Choosing N-representability conditions beyond P, Q and G: 8 electrons in 7 orbitals of the molecule C1OC12OS2 with its O2–C3 bond stretched to 1.50 Å

The molecule C₂H₂O₂S (SMILES C1OC12OS2, with its heavy atoms numbered from the left), with its O2–C3 bond stretched from 1.34 to 1.50 Å. Bond lengths in Å: C1–C3 1.44; C3–S 1.73. We keep 8 electrons in 7 localized RHF/6-31G orbitals, and freeze the other 38. Filled in the mean field: 1 = σ(C1–C3), 2 = σ(C3–S), 3 = σ(O2–C3), 4 = p(O2). Empty: 5 = σ*(O2–C3), 6 = σ*(C3–S), 7 = σ*(C1–C3).

H = Σ h_pq E_pq + ½ Σ (pq|rs)(E_pq E_rs − δ_qr E_ps), where E_pq = a_p†a_q + b_p†b_q, and a and b annihilate up and down electrons. Our bounds are for this finite model, defined by these rounded integrals, with h_pq = h_qp, (pq|rs) = (qp|rs) = (rs|pq) and all others zero. Repulsion integrals under 15 were replaced by their mean field. All energies are in millihartree.
h11 = −3737, h22 = −3268, h33 = −4207, h44 = −3595, h55 = −3367, h66 = −2625, h77 = −2732, h12 = −92, h13 = −279, h14 = −1, h15 = 148, h16 = −2, h17 = 304, h23 = −80, h24 = 45, h25 = 103, h26 = −591, h27 = 39, h34 = −2, h35 = −69, h37 = 73, h46 = −63, h56 = 45, h57 = −5, h67 = 30
(11|11) = 700, (11|22) = 373, (11|33) = 413, (11|44) = 322, (11|55) = 452, (11|66) = 386, (11|77) = 629, (22|22) = 582, (22|33) = 346, (22|44) = 251, (22|55) = 389, (22|66) = 511, (22|77) = 364, (33|33) = 707, (33|44) = 596, (33|55) = 629, (33|66) = 356, (33|77) = 405, (44|44) = 756, (44|55) = 520, (44|66) = 260, (44|77) = 320, (55|55) = 624, (55|66) = 404, (55|77) = 443, (66|66) = 493, (66|77) = 378, (77|77) = 618
(12|12) = 16, (15|15) = 21, (16|16) = 21, (17|17) = 155, (25|25) = 19, (26|26) = 135, (27|27) = 16, (34|34) = 38, (35|35) = 181, (45|45) = 20, (56|56) = 24, (57|57) = 21, (67|67) = 21
(11|13) = 20, (11|15) = −19, (11|16) = −16, (11|17) = −27, (11|26) = 122, (11|27) = −27, (11|35) = −78, (11|56) = 26, (11|57) = 27, (22|12) = 21, (22|16) = 25, (22|17) = −88, (22|26) = 50, (22|35) = −88, (22|36) = 22, (22|46) = −22, (33|13) = 26, (33|15) = −36, (33|16) = −16, (33|17) = −50, (33|23) = 17, (33|25) = −29, (33|26) = 102, (33|35) = 69, (33|37) = −29, (33|46) = 25, (33|56) = −18, (33|57) = 19, (33|67) = 21, (44|13) = 16, (44|15) = −28, (44|25) = −22, (44|26) = 55, (44|35) = 170, (44|36) = −22, (44|37) = −22, (44|46) = 58, (44|56) = −18, (55|13) = 21, (55|15) = −30, (55|17) = −84, (55|25) = −18, (55|26) = 123, (55|37) = −21, (55|46) = 15, (55|57) = 18, (55|67) = 24, (66|16) = 15, (66|17) = −94, (66|26) = 63, (66|35) = −90, (66|36) = 16, (66|46) = −20, (77|13) = 16, (77|16) = −16, (77|26) = 118, (77|27) = −21, (77|35) = −73, (77|56) = 21, (77|57) = 25
(12|16) = 16, (12|17) = −16, (13|15) = −16, (13|57) = 15, (15|57) = −19, (16|67) = −17, (17|26) = −45, (17|35) = 56, (25|56) = 19, (26|35) = −44, (27|67) = 15, (34|45) = 23, (35|36) = −16, (35|46) = 30

How cheaply can we bound the energy E of the lowest singlet to within 0.5? The variational 2-RDM (two-electron reduced density matrix) lower bound, or bootstrap, is a semidefinite program. Its unknowns are the one- and two-body moments (expectation values), and it minimizes ⟨H⟩ under conditions that the true state meets. The moments that it finds, the minimizer, need not be those of any state. They can be taken real, and averaged over spin rotations. We start with the sum rules ⟨N⟩ = 8, ⟨E_pq N⟩ = 8⟨E_pq⟩ and ⟨S²⟩ = 0, and with ⟨O†O⟩ ≥ 0 for every O that removes two electrons (the P condition), adds two (Q) or moves one (G). At each step we try further conditions, going on to larger ones, up to a limit, if none gains much. We shortlist them by their results, and from that list keep the cheapest that meets the target, or else the cheapest that gains at least half as much as the best.

For orbital 1, say, α1 = a1†a1, β1 = b1†b1, α1′ = 1 − α1, n1 = E11, m1 = 2 − n1, and z1 and d1 project on zero and double occupation. A configuration lists the number of electrons in each orbital. The upper bound comes from a truncated configuration-interaction (CI) trial state, here multireference CISD (up to two electrons moved from 2222000, 2202200 or 2022020), at −17834.92. Its main configurations, with their weights rounded down, are 2222000 96.2%, 2202200 1.2%, 2022020 0.92%, 0222002 0.63%, 1212101 0.21%, 2211110 0.16%. We build several such states with the help of full CI, which is affordable here, and pick one with a small error. Full CI also guides the search, by showing how much is left to gain. Numbers are computed in floating point unless they are called proved. Proved bounds are rounded outwards. Unproved energies and gains can be off by 1 in their last digit, as we round them so that they add up. Working uses the printed numbers, an expectation value given without working uses the unrounded moments, and a 0 may be a small number rounded.

Step 1. P, Q and G give −17838.10, which leaves a gap of 3.18. We show a few of the moments, rounded, in units of 10⁻⁵. We mostly pick ones that differ a lot from the trial state's, or that a test below depends on.
moment | meaning | trial state | minimizer
m1m2 | holes in σ(C1–C3) times holes in σ(C3–S) | 187 | 784
m1n5 | holes in σ(C1–C3) times electrons in σ*(O2–C3) | 458 | 1408
m2n6 | holes in σ(C3–S) times electrons in σ*(C3–S) | 4134 | 4483
n5n7 | electrons in σ*(O2–C3) times electrons in σ*(C1–C3) | 289 | 1296
E21² | a pair from σ(C1–C3) to σ(C3–S) | 308 | 873
E71² | a pair from σ(C1–C3) to σ*(C1–C3) | −15990 | −16715
E76² | a pair from σ*(C3–S) to σ*(C1–C3) | 273 | 728
Against the trial state, the minimizer changes the terms of H that move no electrons by +6.0. Among the others, it saves most on moving a pair from σ(C1–C3) to σ*(C1–C3) (−1.1), then two electrons from σ(O2–C3) and p(O2) to σ*(O2–C3) and σ*(C3–S) (−1.0), then a pair from σ(O2–C3) to σ*(O2–C3) (−0.8).
With K = n5 + n6 + n7 electrons excited, ⟨K(K − 1)⟩/⟨K⟩ would be 1 for double excitations alone. It is 1.04 in the trial state and 1.61 in the minimizer, whose excitations come in larger bunches.

To find the numbered tests, we scan thousands of simple inequalities at the minimizer, and pick a few that it breaks, favouring short ones with a large estimated gain. For contrast, we sometimes add one that it meets.

Erdahl's T2 condition is ⟨O†O + OO†⟩ ≥ 0 for any sum O of products of a creator followed by two annihilators. The three-body terms cancel.
(1) This tests the amplitude for moving a pair from σ(C1–C3) to σ(C3–S) with the T2 operators u = a1†a2a6, v = b2†a2b7 and w = b2†b1a6, writing (u,v) for ⟨u†v + vu†⟩.
(u,u) = ⟨α1′α2α6 + α1α2′α6′⟩ = ⟨α2′ − α1′α2′ + α1′α6 − α2′α6⟩ = 1182 − 198 + 215 − 1173 = 26
(v,v) = ⟨α2β2′β7 + α2′β2β7′⟩ = ⟨α2′ − α2′β2′ − α2′β7 + β2′β7⟩ = 1182 − 1083 − 198 + 207 = 108
(w,w) = ⟨β1β2′α6 + β1′β2α6′⟩ = ⟨β1′ − β1′β2′ − β1′α6 + β2′α6⟩ = 1010 − 198 − 203 + 1068 = 1677
(u,v) = ⟨a1†b7†b2a6⟩ = 86
(u,w) = ⟨a2†b2†b1a1⟩ = 436
(v,w) = ⟨−a2†b7†b1a6⟩ = 494
For O = 5u + 3v − 2w, (O,O) = 25(26) + 9(108) + 4(1677) + 30(86) − 20(436) − 12(494) = −3738, which is impossible. The trial state gives 1998. Mixing in 3738/5736 ≈ 65% of the trial state would repair it, so alone it can close at most that much of the gap.

(2) X = n6 − m2, the electrons in σ(C3–S) and σ*(C3–S) less 2, takes integer values, so X² ≥ X.
⟨X⟩ = ⟨n6 − m2⟩ = 2675 − 2363 = 312
⟨X²⟩ = ⟨m2 + n6 + 2 z2 + 2 d6 − 2 m2n6⟩ = 2363 + 2675 + 2(1083) + 2(1057) − 2(4483) = 352
⟨½X(X − 1)⟩ = ½(352) − ½(312) = 20, so it holds. The trial state gives 51.

T1 is like T2, but for products of three annihilators.
(3) This tests the amplitude for moving a pair from σ*(C3–S) to σ*(C1–C3) with the T1 operators u = a2a6b6 and v = a2a7b7.
(u,u) = ⟨α2α6β6 + α2′α6′β6′⟩ = ⟨α2′ − α2′α6 − α2′β6 + α6β6⟩ = 1182 − 1173 − 1068 + 1057 = −2, which is already impossible
(v,v) = ⟨α2α7β7 + α2′α7′β7′⟩ = ⟨α2′ − α2′α7 − α2′β7 + α7β7⟩ = 1182 − 207 − 198 + 767 = 1544
(u,v) = ⟨a7†b7†b6a6⟩ = 364
For O = 5u − v, (O,O) = 25(−2) + 1544 − 10(364) = −2146, which is impossible. The trial state gives 1154. So alone it can close at most 2146/3300 ≈ 65% of the gap.

Braces limit O to some orbitals. Three sets in braces give the orbitals for each of O's three factors. Doublet or quartet limits O to that spin. We can ask that a few orbitals have a positive reduced density matrix, with only the electron numbers and spins that the other orbitals can complete. Its higher moments are new unknowns, shared with any other condition on those orbitals.
A condition's cost is its number of Lagrange multipliers: one for an equation or inequality, and r(r + 1)/2 for each spin block with r rows, which makes 3724 for P, Q and G. Its least eigenvalue is that of its matrix at the current minimizer, in the moments' units, with a row for each distinct product of operators. Its gain is the rise in the bound when we add it and solve again. A density matrix has a row for each allowed state. Higher moments are chosen to make the least eigenvalue as large as possible, even where kept conditions share them.
To search for good orbitals for a type of condition, we estimate the gains of many choices, solve with up to three of the most promising, and list the best. Other candidates may just take the orbitals of a numbered test. In all we solve with 14 conditions, and list 8.
condition | cost | least eigenvalue | gain
(3) alone | 1 | – | 0.11
(1) alone | 1 | – | 0.06
(3) with any coefficients | 3 | −84 | 0.11
density matrix of {2,3,6} | 105 | −9.3 | 0.24
T2 on {1,2}†{1,2}{6,7} | 172 | −130 | 0.11
density matrices of {1,2,7} and {1,3,7} | 210 | −10 | 0.38
quartet T2 on {1,3,5,7} | 300 | −124 | 0.39
T1 on {1,2,3}{1,2,6,7}{1,3,6,7} | 796 | −170 | 0.53
We keep the density matrices of {1,2,7} and {1,3,7}, and the gap falls to 2.80.

Step 2. The unit is now 10⁻⁴.
moment | meaning | trial state | minimizer
m2m4 | holes in σ(C3–S) times holes in p(O2) | 1 | 25
m2n5 | holes in σ(C3–S) times electrons in σ*(O2–C3) | 25 | 106
m2n6 | holes in σ(C3–S) times electrons in σ*(C3–S) | 413 | 448
n5n7 | electrons in σ*(O2–C3) times electrons in σ*(C1–C3) | 29 | 111
E71² | a pair from σ(C1–C3) to σ*(C1–C3) | −1599 | −1667
⟨K(K − 1)⟩/⟨K⟩ is 1.51, against 1.04 in the trial state.

(4) This tests the amplitude for moving a pair from σ(O2–C3) to σ*(O2–C3) with the T1 operators u = a2a6b6, v = a2a5b5 and w = a2a3b3.
(u,u) = ⟨α2α6β6 + α2′α6′β6′⟩ = ⟨α2′ − α2′α6 − α2′β6 + α6β6⟩ = 118 − 117 − 106 + 105 = 0
(v,v) = ⟨α2α5β5 + α2′α5′β5′⟩ = ⟨α2′ − α2′α5 − α2′β5 + α5β5⟩ = 118 − 29 − 24 + 152 = 217
(w,w) = ⟨α2α3β3 + α2′α3′β3′⟩ = ⟨1 − α2′ − α3′ − β3′ + α2′α3′ + α2′β3′ + α3′β3′⟩ = 10000 − 118 − 176 − 176 + 24 + 20 + 139 = 9713
(u,v) = ⟨a6†b6†b5a5⟩ = 20
(u,w) = ⟨a6†b6†b3a3⟩ = 72
(v,w) = ⟨a5†b5†b3a3⟩ = −1132
For O = 20u − 6v − w, (O,O) = 400(0) + 36(217) + 9713 − 240(20) − 40(72) + 12(−1132) = −3739, which is impossible. The trial state gives 3848.

(5) This tests the amplitude for moving a pair from σ(C3–S) to σ*(C3–S) with the T2 operators u = b4†a2a6, v = b2†a4a6 and w = b6†a2a4.
(u,u) = ⟨α2β4′α6 + α2′β4α6′⟩ = ⟨α2′ − α2′β4′ − α2′α6 + β4′α6⟩ = −1, which is already impossible
(v,v) = ⟨β2′α4α6 + β2α4′α6′⟩ = ⟨α4′ − β2′α4′ + β2′α6 − α4′α6⟩ = 103
(w,w) = ⟨α2α4β6′ + α2′α4′β6⟩ = ⟨1 − α2′ − α4′ − β6 + α2′α4′ + α2′β6 + α4′β6⟩ = 9841
(u,v) = ⟨−a4†b4†b2a2⟩ = −1
(u,w) = ⟨−a6†b6†b4a4⟩ = −40
(v,w) = ⟨a6†b6†b2a2⟩ = −986
For O = 15u + 9v + w, (O,O) = 225(−1) + 81(103) + 9841 + 270(−1) + 30(−40) + 18(−986) = −1259, which is impossible. The trial state gives 407.

We solve with 31 conditions, and list 12. From a long list like this one we also drop some at random, but never the best of all.
condition | cost | least eigenvalue | gain
(4) with any coefficients | 6 | −9.5 | 0.09
quartet T2 on {2,3,6} | 45 | −9.2 | 0.08
T1 on {2}{3,5,6}{3,5,6} | 51 | −10 | 0.10
(5) for every choice of orbitals | 210 | – | 0.05
T2 on {2,4,6}†{2,4}{4,6} | 276 | −4.4 | 0.08
density matrices of {2,3,6}, {2,4,6} and {2,5,6} | 315 | −1.1 | 0.31
T1 on {1,2,3}{1,2,6,7}{1,3,6,7} | 796 | −13 | 0.27
T1 on {1,3,5,6,7} | 875 | −15 | 0.38
density matrix of {1,3,5,7} | 902 | −0.46 | 0.43
density matrices of {1,3,5,7} and {2,3,4,6} | 1804 | −0.46 | 0.78
T1 on {1,2,3,5,6,7} | 2695 | −26 | 1.07
T2 on {2,5,6,7}†{2,5,7}{1,2,3,6} | 5268 | −15 | 0.43
We keep the density matrices of {1,3,5,7} and {2,3,4,6}, and the gap falls to 2.02.

Step 3. The unit is now 10⁻⁵.
moment | meaning | trial state | minimizer
m1n5 | holes in σ(C1–C3) times electrons in σ*(O2–C3) | 458 | 844
m1n6 | holes in σ(C1–C3) times electrons in σ*(C3–S) | 244 | 795
m1n7 | holes in σ(C1–C3) times electrons in σ*(C1–C3) | 3007 | 3284
n6n7 | electrons in σ*(C3–S) times electrons in σ*(C1–C3) | 185 | 793
E53E64 | electrons from σ(O2–C3) to σ*(O2–C3) and from p(O2) to σ*(C3–S) | −7937 | −9189
⟨K(K − 1)⟩/⟨K⟩ is 1.35, against 1.04 in the trial state.

(6) This tests the amplitude for moving an electron from σ*(O2–C3) to σ*(C3–S) with the T1 operators u = a1a5a7, v = a1a6a7 and w = a3a5a7.
(u,u) = ⟨α1α5α7 + α1′α5′α7′⟩ = ⟨α1′ − α1′α5 − α1′α7 + α5α7⟩ = 991 − 197 − 910 + 125 = 9
(v,v) = ⟨α1α6α7 + α1′α6′α7′⟩ = ⟨α1′ − α1′α6 − α1′α7 + α6α7⟩ = 991 − 209 − 910 + 215 = 87
(w,w) = ⟨α3α5α7 + α3′α5′α7′⟩ = ⟨α3′ − α3′α5 − α3′α7 + α5α7⟩ = 1715 − 1669 − 150 + 125 = 21
(u,v) = ⟨−a6†a5α1′ + a6†a5α7⟩ = −53 + (−13) = −66
(u,w) = ⟨−a3†a1 + a3†a1α5 + a3†a1α7⟩ = −380 + 265 + 110 = −5
(v,w) = ⟨a1†a6†a5a3⟩ = −41
For O = 2u + v + w, (O,O) = 4(9) + 87 + 21 + 4(−66) + 4(−5) + 2(−41) = −222, which is impossible. The trial state gives 86. So alone it can close at most 222/308 ≈ 72% of the gap.

T2′ extends T2 by letting each of its two squares add its own single annihilators, on any of the same orbitals, to O.
We solve with 10 conditions, and list 7.
condition | cost | least eigenvalue | gain
(6) alone | 1 | – | 0.02
T1 on {7}{1,3}{5,6} | 46 | −46 | 0.02
density matrices of {1,2,6}, {1,6,7}, {2,3,5} and {2,6,7} | 420 | −6.6 | 0.13
density matrix of {1,3,6,7} | 902 | −2.9 | 0.33
T2 on {1,3,4,5,6,7}†{1,3}{6,7} | 1476 | −77 | 0.05
all of T1 | 6958 | −181 | 0.88
T2′ on {1,2,3,5,6,7}†{1,2,6,7}{2,3,6,7} | 13155 | −240 | 0.53
We keep all of T1, and the gap falls to 1.14.

Step 4. The unit is now 10⁻⁴.
moment | meaning | trial state | minimizer
m1n5 | holes in σ(C1–C3) times electrons in σ*(O2–C3) | 46 | 69
m1n6 | holes in σ(C1–C3) times electrons in σ*(C3–S) | 24 | 46
n5n6 | electrons in σ*(O2–C3) times electrons in σ*(C3–S) | 42 | 70
E71² | a pair from σ(C1–C3) to σ*(C1–C3) | −1599 | −1632
E71E53 | electrons from σ(C1–C3) to σ*(C1–C3) and from σ(O2–C3) to σ*(O2–C3) | −915 | −962
Against the trial state, the minimizer changes the terms of H that move no electrons by +3.03. Among the others, it saves most on moving two electrons from σ(C1–C3) and σ(O2–C3) to σ*(O2–C3) and σ*(C1–C3) (−0.53), then a pair from σ(C1–C3) to σ*(C1–C3) (−0.51), then two electrons from σ(C3–S) and σ(O2–C3) to σ*(O2–C3) and σ*(C3–S) (−0.47).

We solve with 8 conditions, and list 6.
condition | cost | least eigenvalue | gain
density matrices of {1,2,3}, {1,2,4}, {1,2,5} and {1,2,6} | 420 | 0.03 | 0.00
quartet T2 on {2,3,4,5,6} | 1275 | −0.65 | 0.01
quartet T2 | 10878 | −2.6 | 0.16
T2 on {1,2,3,4,5,6}†{2,3,5,6}{2,3,4,5,6} | 12270 | −2.2 | 0.05
T2′ on {1,2,3,5,6,7}†{1,2,6,7}{2,3,6,7} | 13155 | −2.8 | 0.04
all of T2 | 69874 | −6.8 | 0.85
The last addition has cut the gain of T2′ on {1,2,3,5,6,7}†{1,2,6,7}{2,3,6,7} from 0.53 to 0.04. We keep all of T2, and the gap falls to 0.29.

These four additions cost 78846, and meet the target. Leaving out each addition in turn would lose 0.00, 0.00, 0.00 and 0.85. So all of T1, the costliest that the target can spare, could now be dropped, which would save 6958 and leave a gap of 0.29. For comparison, P, Q and G would leave 1.23 with all of T1 at a cost of 6958, or 0.29 with all of T2′ at a cost of 74781.

For the conditions that we kept, the Lagrange multipliers write H as a constant plus terms with nonnegative expectation values (a sum-of-squares certificate, too long to print). Rounding them and the trial state, checking in exact arithmetic and rounding the result outwards proves −17835.21 ≤ E ≤ −17834.91.
Evaluating the certificate in the trial state shows where the remaining gap is, rounded so as to add up: 0.01 in Q, 0.05 in G and 0.23 in all of T2. The other conditions have under 0.01 each. Full CI gives −17835.12, so 0.20 of the gap is the trial state's own error.